Young-diagram inequalities for an SU(3) strip with five sites, one square and two pendant sites per cell

For each n ∈ ℤ, the sites aₙ, bₙ, cₙ, dₙ and fₙ have three states (colours), P swaps two sites, and

H = Σₙ [P(aₙ, bₙ) + P(bₙ, dₙ) + P(bₙ, fₙ) + P(fₙ, bₙ₊₁) + P(cₙ, fₙ) + P(fₙ, cₙ₊₁)].

Bound the ground-state energy per cell, e, in exact rationals.

Bounds and percentage ranges are rounded outwards (lower ends down, upper ends up), but values after ≈ are rounded to the nearest. The gap and percentages come from the printed bounds.

Averaged over n, let x = ⟨P(aₙ, bₙ) + P(bₙ, dₙ)⟩/2, y = ⟨P(bₙ, fₙ) + P(fₙ, bₙ₊₁)⟩/2 and z = ⟨P(cₙ, fₙ) + P(fₙ, cₙ₊₁)⟩/2, so that e = 2x + 2y + 2z. A block here is two groups of sites, with one coupling inside each and one between them. The sum P(A) of all swaps in a group equals Σ(column − row) over the boxes of its Young diagram, which has at most three rows and is written by row lengths. The swaps across are P(A; B) = P(A ∪ B) − P(A) − P(B), and α⊗β → γ gives the diagrams of A, B and A ∪ B. A block's lowest level, averaged over its images under the lattice's symmetries, is a linear inequality on the means, and a linear program combines these.

Single bonds give x ≥ −1, y ≥ −1 and z ≥ −1, so e ≥ −2 − 2 − 2 = −6. Such blocks of three gain nothing in x, y and z alone.

Blocks of four sites:
- P(f₁, f₂; b₂, c₂) is least for [11]⊗[2] → [211], at −2 + 1 − 1 = −2, tied with [2]⊗[11] → [211] and [2]⊗[2] → [22], so y + z ≥ −1 (the last optimum had −2).
Then e = 2x + 2(y + z) ≥ −2 − 2 = −4. An optimal point is x = −1, y = 0, z = −1. Such blocks of five or six gain nothing in x, y and z alone.

All two-group blocks of up to six among seven consecutive sites (ordered a₁, b₁, c₁, d₁, f₁, a₂, …), with 16 unknowns, stay at −4.

From above, take products of antisymmetrized blocks. A swap is −1 inside one, and between blocks its mean is the chance of equal colours. Periods of 1 and 2 cells were searched.
- Single sites, repeated every cell: give colour 1 to a₁, c₁, d₁, colour 2 to b₁ and colour 3 to f₁. Then x = 0, y = 0 and z = 0, so e ≤ 0.
- Pairs, repeated every two cells: antisymmetrize a₁b₁ in colours {1, 2}, c₁f₁ in colours {1, 3}, a₂b₂ in colours {1, 2} and c₂f₂ in colours {2, 3}; give colour 3 to d₁, d₂. Then x = (−2×1 + 2×0)/4 = −1/2, y = 1/4 and z = (−2×1 + 2×1/4)/4 = −3/8, so e ≤ −5/4 = −1.25.
- Up to three sites, repeated every two cells: antisymmetrize a₁b₁d₁ in a singlet, c₁f₁ in colours {1, 2}, a₂b₂d₂ in a singlet and c₂f₂ in colours {1, 3}. Then x = −1, y = 1/3 and z = (−2×1 + 2×1/4)/4 = −3/8, so e ≤ −25/12 ≈ −2.0833.

Numerically, weighted clusters of 9 sites certify e ≥ −3.282 (0.3 s for the best cluster tried), and a matrix-product state of bond dimension 32 certifies e ≤ −3.007 (4 s). The gap between the rational bounds −4 and −25/12 is 1.92, about 38% of the best upper bound's depth below the infinite-temperature energy of 2. By the numerical bounds, the rational lower bound's own error is 37 to 52% of that gap.

The matrix-product state has x = −0.896, y = −0.001 and z = −0.607 (uncertified). Its excess over −4, which includes its own error, is the sum of each inequality's slack times its multiplier:

inequality | slack | multiplier | product
x ≥ −1 | 0.104 | 2 | 0.208
y + z ≥ −1 | 0.392 | 2 | 0.784

These products, from the rounded means, add up to 0.992.